Ground state of 27 particles with the Riesz repulsion 1/r² on a spherical cap

27 identical classical particles lie on the part z ≥ 1/2 of the sphere ρ² + z² = 1 (ρ is the distance from the z axis). Each of the 351 pairs adds v = 1/r², with r the straight-line distance. Enclose the lowest energy E₀ over all configurations.

Bounds, including the cost of any other n, are rounded outwards (lower ones down, upper ones up). Gaps come from the printed bounds.

The tangent in r² at r = 1.25 gives v ≥ 1.28 − 0.4096r² (rounded outwards). All points lie in a ball of squared radius 0.75, so Σ_pairs r² ≤ 546.75, and E₀ ≥ 225. A regular 27-gon at ρ = 0.86 has the distances 0.2, 0.397, 0.588, 0.772, 0.945, 1.106, 1.251, 1.38, 1.49, 1.579, 1.648, 1.694, 1.717. Unrounded, they give v = 25.08, 6.356, 2.890, 1.678, 1.119, 0.8181, 0.6389, 0.5254, 0.4507, 0.4009, 0.3683, 0.3485, 0.3392, so E₀ ≤ 1108.

The best of 600 numerical descents (point group Cs), with its particles grouped by place on the meridian, and with distances and energies from the unrounded positions:
particles | ρ | z | azimuths φ (°) | nearest r | Σv within
3 | 0.25 | 0.968 | 109 228 349 | 0.41 to 0.42 | 15.94
8 | 0.57 to 0.61 | 0.79 to 0.82 | 12 56 101 147 191 237 282 325 | 0.41 to 0.44 | 59.19
16 | 0.866 | 0.5 | 0 23 45 68 90 113 135 158 180 203 225 248 270 293 315 338 | 0.335 | 226.73
Pairs between rows add 71.98 (1 with 2), 51.26 (1 with 3), 211.13 (2 with 3). The total, verified and rounded up, gives E₀ ≤ 636.23.

Let K(x, x′) = Σ_m K_m(s, s′) cos m(φ − φ′), s being the place on the meridian. If each K_m is a positive semidefinite form in a few functions of s, then Σ_ij K, with i = j included, is a sum of squares. Subtracting it and sharing the one-body terms among the pairs gives E₀ ≥ 351 min [v − 2K(x, x′) + W(x) + W(x′)] with W = −K(x, x)/26. With functions adapted to the trial configuration above, a semidefinite program picks K at sampled positions, and the minimum is then bounded rigorously on small cells that cover all positions. Its dual, the relaxed optimum, is a pair distribution that no configuration need have. The table gives its (uncertified) particle count and mean z in zones cut midway between the rows above. Gaps are relative to 27a|v′(a)| = 481, with a = 0.335 the median nearest distance.
functions for m = 0, 1, … | relaxed optimum | lower bound | gap | seconds
4 2 2 1 1 | 2.37 at 0.93, 2.02 at 0.89, 22.61 at 0.5 | 464 | 36% | 4.4
5 3 3 2 2 1 1 1 | 1.14 at 0.99, 6.71 at 0.85, 19.15 at 0.5 | 566.9 | 14% | 5.0
7 5 4 4 3 3 2 2 2 1 1 | 2.23 at 0.97, 7.65 at 0.82, 17.12 at 0.5 | 623.9 | 2.6% | 6.0
9 7 7 6 6 5 4 4 4 3 3 2 2 1 1 1 | 2.99 at 0.97, 8.15 at 0.8, 15.86 at 0.5 | 635.74 | 0.10% | 11
11 10 9 9 8 8 7 7 6 5 5 5 4 4 3 3 3 2 2 1 1 1 | 2.99 at 0.97, 8.11 at 0.8, 15.9 at 0.5 | 635.85 | 0.079% | 24

A harmonic costs nothing on a thin ring where its own sum vanishes. On the trial's largest row, the unrounded angles give Σ_ij cos m(φ − φ′) = 7×10⁻⁷, 2×10⁻⁶, 0.004, 8×10⁻⁸, 0.004, 8×10⁻⁸, 8×10⁻⁷, 0.06, 1×10⁻⁶, 8×10⁻⁷, 0.02, 3×10⁻⁷, 0.08, 4×10⁻⁵ for m = 1 to 14. Most of the best kernel's gap of 0.38 is lost in passing from sampled positions to whole cells.

The number n of particles with z > cos(13π/48) ≈ 0.659 is 11 in the trial and 11.1 in the best kernel's relaxed optimum. Once n is fixed, pairs with two, one or no particles there can have separate minima. For n = 11 a new kernel gives 55 × 1.73953 + 176 × 1.81856 + 120 × 1.83473 ≥ 635.90. One more kernel is made for n = 0 to 10 together and one for n = 12 to 27 together (57 s in all), and each n takes the best bound from any kernel, the earlier ones included:
n | E, at least
0 to 8 | 650.18
9 | 644.95
10 | 639.26
11 | 635.90
12 | 637.90
13 | 642.24
14 to 27 | 646.53
Every ground state thus has n = 11, and any other n costs at least 1.6 more. In all, 635.90 ≤ E₀ ≤ 636.23, a gap of 0.069% against the tangent's 85%.